An infinite zigzag chain of Be, with a cell of 6.7 bohr and model ions

The chain runs along x with period a = 6.7 bohr, and each cell holds Be at (0, 1.1, 0), (1/2, −1.1, 0), given as (x/a, y, z) with y and z in bohr. The atoms are clamped model ions, with Z = 2, r_c = 1 for Be. They repel as point charges, and attract an electron by −Z[erf(2r/r_c + 2) + erf(2r/r_c − 2)]/2r. Electrons, N = 4 per cell, move in all of three-dimensional space with kinetic energy p²/2 and repulsion 1/r (atomic units). Bound the ground-state energy per cell, e, in the limit of long periodic supercells.

Bounds are rounded outwards (lower ones down, upper ones up). Gaps and percentages come from the printed numbers.

From below. Replace the repulsion by erf(r/s)/r with s = 2.5, which is smaller and has a positive Fourier transform. Its energy then lies above its tangent at any reference charge (Onsager). Neutralize each ion by Gaussian clouds ∝ exp(−r²/w²), with the charges 1.1 (w = 1.8) + 0.9 (w = 2.4). The electrons become independent, and a cloud of charge q adds q erf(r/√(w² + s²))/r to its ion's potential, which makes it short-ranged:

r | 0.8 | 2 | 3 | 5 | 7
Be | −0.033 | −0.38 | −0.13 | −0.012 | −0.00076

The constants per cell are −N/(s√π) = −0.9027 for the electrons' self-energy, −1.1716 for the clouds', and 0.3029 from the leftover repulsions Σqq′ erfc(d/√(w² + w′² + s²))/d between sites at distance d. They come from these pairs, at unrounded d:

pair | d | number per cell | energy
Be–Be | 4.008 | 2 | 0.2849
Be–Be | 6.700 | 2 | 0.0178
Be–Be | 10.29 | 2 | 0.0002
others | – | – | 1×10⁻⁶

Neumann walls can only lower the levels, so cut space at a centred tube of cross-section 14 × 12. Outside it the potential exceeds −0.0068, so nothing there lies below the Fermi level, −0.0711. Each screened ion's potential is negative from the walls on, so adding its mirror images lowers the potential inside and makes it periodic. Those bands are certified with 2247 cosine and plane waves, where a Schur complement for the others costs 0.00023 (partly a fixed safety margin on the levels), and on 23 k-points, where concavity in k costs 0.00083. With both allowances they sum to at least −0.7802, and the occupied ones, with all but the farthest waves' part of that complement, are:

band | parity | near k = 0 | sampled range | electrons | energy
1 | even in z | −0.315 | −0.315 to −0.206 | 2 | −0.5571
2 | even in z | −0.082 | −0.206 to −0.071 | 2 | −0.2221
The energies total −0.7792. Concavity, the farthest waves and rounding take off another 0.0010.

From above. Take Bloch orbitals that vanish on the walls (1929 waves, periodic parts frozen around each of 8 k-points). Confining the electric field to the tube can only raise its energy (Thomson), which bounds the electrostatics by an Ewald sum over mirror images, whose cores only repel. The freezing damps exchange at separation r by no more than a factor 1 − (r/29)², and what lies beyond is negative and dropped.

trial state | kinetic | ions and Hartree ≤ | exchange ≤ | e ≤ | time
unpolarized | 0.8291 | −1.9234 | −0.7623 | −1.856 | 1 s

The lower bound depends on the clouds as follows, each with its own s. The sums list the three constants in the order above, and gaps are relative to the trial state's exchange energy.

clouds | s | constants + bands | e ≥ | gap to −1.856, over 0.7623 | time
points (w = 0) | 3.1 | −0.7280 − 1.4560 + 0.1374 − 0.6428 | −2.690 | 109% | 2 s
2 (w = 2.1) | 2.5 | −0.9027 − 1.1627 + 0.3056 − 0.7919 | −2.552 | 91% | 2 s
1.1 (w = 1.8) + 0.9 (w = 2.4) | 2.5 | −0.9027 − 1.1716 + 0.3029 − 0.7802 | −2.552 | 91% | 2 s

At fixed clouds, s trades two losses, measured here in the best trial state: the dropped repulsion erfc(r/s)/r, mirror images included, and the energy of the density's fluctuations about its mean.

s | dropped repulsion | fluctuations | constants + bands | e ≥
1.1 | 0.0649 | 1.35 | −2.0516 − 1.4477 + 0.1492 − 0.1240 | −3.475
1.8 | 0.170 | 0.622 | −1.2538 − 1.3144 + 0.2105 − 0.3472 | −2.705
2.5 | 0.316 | 0.345 | −0.9027 − 1.1716 + 0.3029 − 0.7802 | −2.552
3.1 | 0.462 | 0.228 | −0.7280 − 1.0571 + 0.4030 − 1.2234 | −2.606
3.8 | 0.647 | 0.151 | −0.5939 − 0.9394 + 0.5372 − 1.7624 | −2.759

The walls can also be moved in. The spreads are the electrons' uncertified rms y and z.

tube | potential outside ≥ | e ≥ (Neumann) | spread | e ≤ (Dirichlet) | spread
9 × 7 | −0.16 | −2.730 | some at the floor | −1.660 | 1.68, 1.19
12 × 10 | −0.026 | −2.566 | 2.03, 1.50 | −1.835 | 1.92, 1.41
14 × 12 | −0.0068 | −2.552 | 2.01, 1.47 | −1.856 | 2.00, 1.46

So −2.552 ≤ e ≤ −1.856, a gap of 0.174 per electron. Per cell it is 91% of the trial exchange energy and 38% of the upper bound's size. Narrowing the tube to 9 × 7 costs 0.178 below and 0.196 above, and there the proved floor outside, which is not sharp, limits the Fermi level. At s = 2.5 the two losses make up 45.4% and 49.6% of the gap, and the band sum's allowances 0.2%, which leaves 4.8% for the rest.